Making a bootstrap see the offset charge of three capacitively coupled Josephson junctions

Superconducting islands 1, 2 and 3 and the ground, 0, are joined by the junctions 1–0 (area 0.5), 1–2 (area 0.5) and 3–0 (area 0.5). A junction of the default area, 1, has capacitance C and Josephson energy 1, in units of e²/2C. A further capacitance 0.5C joins each of 1–2 and 2–3. H = 4(n − g)ᵀc⁻¹(n − g) + V, where c is the capacitance matrix in units of C, nⱼ = −i ∂/∂φⱼ counts Cooper pairs, with no cut-off, the offset charges are g = (0.2, 0.25, 0.25), and
  V = −0.5 cos φ₁ − 0.5 cos φ₃ − 0.5 cos(φ₁ − φ₂).
Bound the ground energy E₀.

Bounds, including those on the charging energy, ε and the shift, are rounded outwards (lower ones down, upper ones up). Gaps and percentages come from the printed numbers.

Here c = [1.5, −1, 0; −1, 1.5, −0.5; 0, −0.5, 1], so the charging energy at g = 0 is (40n₁² + 64n₁n₂ + 32n₁n₃ + 48n₂² + 48n₂n₃ + 40n₃²)/7. With the offsets it is (400n₁² + 640n₁n₂ + 320n₁n₃ + 480n₂² + 480n₂n₃ + 400n₃² − 400n₁ − 488n₂ − 384n₃ + 149)/70. With uⱼ = exp(iφⱼ), n − g has the same commutators as n, so squares alone can't prove more than the ground energy at g = 0. But charges are integers, which makes each of these products P nonnegative:
  n₁(n₁ − 1), n₂(n₂ − 1), n₃(n₃ − 1), (n₁ + n₂)(n₁ + n₂ − 1), (n₁ + n₃)(n₁ + n₃ − 1), (n₂ + n₃)(n₂ + n₃ − 1), (n₁ − n₃)(n₁ − n₃ + 1), (n₁ − n₂)(n₁ − n₂ + 1), (n₂ − n₃)(n₂ − n₃ − 1), (n₁ + n₂ + n₃)(n₁ + n₂ + n₃ − 1)

Subtracting
  0.3n₁(n₁ − 1) + 0.5n₂(n₂ − 1) + 1.3n₃(n₃ − 1) + 2.8(n₁ + n₂)(n₁ + n₂ − 1) + 0.2(n₁ + n₃)(n₁ + n₃ − 1) + 1.5(n₂ + n₃)(n₂ + n₃ − 1) + 1.3(n₁ + n₂ + n₃)(n₁ + n₂ + n₃ − 1)
leaves the charging energy (78n₁² + 66n₁n₂ + 110n₁n₃ + 53n₂² + 88n₂n₃ + 99n₃² − 78n₁ − 61n₂ − 83n₃ + 149)/70, which is at least 1.7657 for all real n. Its offset can only raise the energy, so E₀ ≥ 1.7657 + min ε, where ε is the local energy of any exp F under (78n₁² + 66n₁n₂ + 110n₁n₃ + 53n₂² + 88n₂n₃ + 99n₃²)/70 + V. Take
  F = 0.23 cos φ₁ + 0.26 cos φ₃ + 0.32 cos(φ₁ − φ₂)
  ∂₁F = −0.23 sin φ₁ − 0.32 sin(φ₁ − φ₂)
  ∂₂F = 0.32 sin(φ₁ − φ₂)
  ∂₃F = −0.26 sin φ₃
  ε = (−87373 − 170600 cos φ₁ − 33120 cos φ₂ − 92600 cos φ₃ + 20631 cos 2φ₁ + 32890 cos(φ₁ + φ₃) − 32890 cos(φ₁ − φ₃) − 142000 cos(φ₁ − φ₂) + 33462 cos 2φ₃ + 33120 cos(2φ₁ − φ₂) + 9152 cos(φ₁ − φ₂ + φ₃) − 9152 cos(φ₁ − φ₂ − φ₃) + 33280 cos(2φ₁ − 2φ₂))/700000
A sum of squares proves ε ≥ −0.66, so E₀ ≥ 1.1057. On the charge states (−1, 1, 0), (0, 0, 0), (0, 0, 1), (0, 1, 0), (1, 0, 0), (1, 0, 1),
  H = [4.3, −0.25, 0, −0.25, 0, 0; −0.25, 149/70, −0.25, 0, −0.25, 0; 0, −0.25, 33/14, 0, 0, −0.25; −0.25, 0, 0, 141/70, −0.25, 0; 0, −0.25, 0, −0.25, 149/70, −0.25; 0, 0, −0.25, 0, −0.25, 97/14],
and the vector (0.16, 0.84, 0.34, 0.88, 1, 0.06) gives E₀ ≤ 1.683.

Level L imposes ⟨O†O⟩ ≥ 0 on products of up to L of V's exponentials, or up to L − 1 and one charge, and ⟨O†PO⟩ ≥ 0 on products of up to L − 1. The duals are checked exactly. The gap is the distance to the best upper bound, relative to the shift E₀(g) − E₀(0) ≈ 1.73.

L | free moments | lower bound without P | with P | gap | seconds
1 | 30 | −0.17 | 1.26 | 0.23 | 0.05
2 | 238 | −0.081 | 1.635 | 0.010 | 3

A trial state with all |nⱼ| ≤ 9 gives E₀ ≤ 1.653. At g = 0, the last bound without P and a similar trial state put E₀(0) in [−0.081, −0.079], so the shift lies in [1.714, 1.734]. At level 2 the heaviest term with P is about 1.9 O†PO, with P = (n₁ + n₂ + n₃)(n₁ + n₂ + n₃ − 1) and O ≈ 1 − 0.1u₃ + 0.1u₁⁻¹u₂, rounded to tenths and without any smaller terms.

kept at level 2 (selected cases) | lower bound | part of the full gain
no P | −0.081 | 0%
only ⟨P⟩ ≥ 0 | 1.431 | 88.1%
only single islands' P | 0.668 | 43.6%
only P = n₁(n₁ − 1) | 0.021 | 5.9%
only P = n₂(n₂ − 1) | 0.080 | 9.4%
only P = n₃(n₃ − 1) | 0.166 | 14.4%
only P = (n₁ + n₂)(n₁ + n₂ − 1) | 0.714 | 46.3%
only P = (n₁ + n₃)(n₁ + n₃ − 1) | 0.225 | 17.8%
only P = (n₂ + n₃)(n₂ + n₃ − 1) | 0.452 | 31.1%
only P = (n₁ + n₂ + n₃)(n₁ + n₂ + n₃ − 1) | 0.270 | 20.5%
everything | 1.635 | 100%

The last optimum without P has ⟨n⟩ = g, and its least ⟨P⟩ is ⟨(n₁ + n₂)(n₁ + n₂ − 1)⟩ = −0.24, which no integer charge allows.

As the first offset varies, with the products P shifted to follow it:

g₁ | E₀, from level 2 and a trial state
0 | [1.0731, 1.0749]
0.4 | [1.0167, 1.0180]
0.6 | [0.6237, 0.6250]
0.8 | [0.6380, 0.6393]